A nuclear rotor with two frozen quasiparticles at spin 21: bounds from sums of squares

A rigid core with rotational constants a_k = 5, 2, 3 carries a fixed angular momentum j = (11/2, 0, 9/2). Its energy is Σ a_k (S_k − j_k)², less the constant 212. On the 43 states of S = 21, with [S_x, S_y] = iS_z,
H = 5 S_x² + 2 S_y² + 3 S_z² − 55 S_x − 27 S_z.
Bound the lowest eigenvalue E.

Bounds are rounded outwards (lower ones down, upper ones up). Gaps and percentages come from the printed numbers, unless stated otherwise.

A coherent state along the unit vector n has ⟨S_x²⟩ = 430.5 n_x² + 10.5, so ⟨H⟩ = 2152.5 n_x² + 861 n_y² + 1291.5 n_z² − 1155 n_x − 567 n_z + 105. At n = (0.45, 0.61, √0.4254), E ≤ 521.2. At the unrounded minimum the curvatures of ⟨H⟩/S are 17.79 and 103.8, so harmonic fluctuations would lower its 521.07 by (√103.8 − √17.79)²/4, to 512.16 (uncertified). With m the projection on the unrounded best n, the states m = 20 and 19 lie 60.8 and 121 above m = 21, and |⟨21|H|19⟩| ≈ 30.8. Mixing m ≥ 19 gives E ≤ 513.60, m ≥ 17 gives E ≤ 511.98, m ≥ 13 gives E ≤ 510.96 and m ≥ 5 gives E ≤ 510.31.

Berezin–Lieb. H is an integral over coherent-state projectors, which resolve the identity, of a function found by S_x → 22 n_x and S_x² → 22·22.5 n_x² − 11. So E is at least that function's minimum on the sphere. The function is 2475 n_x² + 990 n_y² + 1485 n_z² − 1210 n_x − 594 n_z − 110. Adding −990 (n² − 1) and completing squares, E ≥ −110 + 990 − 605²/1485 − 297²/495 ≥ 455.3.

Real squares. Adding −2 times the Casimir S_x² + S_y² + S_z² = 462 gives H − 924 = 3 S_x² + S_z² − 55 S_x − 27 S_z. Completing each square, E ≥ 924 − 27.5²/3 − 13.5² ≥ 489.6. Equality would need the sharp values S_x ≈ 9.17 and S_z = 13.5, against ΔS_x ΔS_y ≥ |⟨S_z⟩|/2 = 6.75.

Complex squares are positive too, and bring in the commutators:
A = 3.004 S_x + 0.1 iS_y − 27.5, A†A = 9.024016 S_x² + 0.01 S_y² − 165.22 S_x − 0.3004 S_z + 756.25,
B = 1.004 S_z − 13.45, B†B = 1.008016 S_z² − 27.0076 S_z + 180.9025.
With −1.996 times the Casimir,
H − 922.152 = 3.004 S_x² + 0.004 S_y² + 1.004 S_z² − 55 S_x − 27 S_z = A†A/3.004 + B†B/1.004 + r S_y² − 27.5²/3.004 − 13.45²/1.004,
where r = 0.004 − 0.1²/3.004 ≈ 0.00067 > 0. So E ≥ 922.152 − 27.5²/3.004 − 13.45²/1.004 ≥ 490.22.

Diagonalization gives E ≤ 508.5570, which is about 12.5 below the best coherent state's 521.07. Gaps are shares of that 12.5. The ground state's unrounded moments give ⟨A†A/3.004⟩ ≈ 5.1, ⟨B†B/1.004⟩ ≈ 13 and ⟨r S_y²⟩ ≈ 0.087. The harmonic estimate is too high by 29%. The best sums of squares of polynomials of degree d in the spin give these bounds, beside the (uncertified) moments of their dual solutions. Each row has its own certificate, which isn't printed, so d = 1 can beat the rounded squares above.
d | operators | E ≥ | gap | ⟨S_x²⟩ | ⟨S_y²⟩ | ⟨S_z²⟩ | ⟨S_x⟩ | ⟨S_z⟩ | time
1 | 4 | 490.4618 | 145% | 83.96 | 198.47 | 179.57 | 9.15 | 13.40 | 30 ms
2 | 9 | 507.7563 | 6.4% | 91.22 | 137.26 | 233.52 | 9.44 | 14.96 | 70 ms
3 | 16 | 508.4981 | 0.47% | 91.83 | 131.05 | 239.11 | 9.48 | 15.14 | 0.2 s
4 | 25 | 508.5564 | 0.0048% | 91.92 | 129.92 | 240.16 | 9.48 | 15.17 | 0.5 s
exact | – | 508.5569 | – | 91.92 | 129.90 | 240.18 | 9.48 | 15.18 | –

For other spins, with the linear terms multiplied by S/21, the energy, that scale and each method's gap are below. The row S = 21 uses the figures above, and the others unrounded ones.
S | E ≤ | scale | Berezin–Lieb | real squares | d = 1 | d = 2
5 | 38.9 | 3.78 | 360% | 92% | 78% | 0.056%
21/2 | 140.7 | 7.83 | 335% | 99% | 90% | 0.86%
21 | 508.6 | 12.5 | 426% | 152% | 145% | 6.4%
42 | 1918.4 | 19.3 | 568% | 226% | 222% | 15%
84 | 7420.8 | 36.4 | 604% | 248% | 245% | 9.1%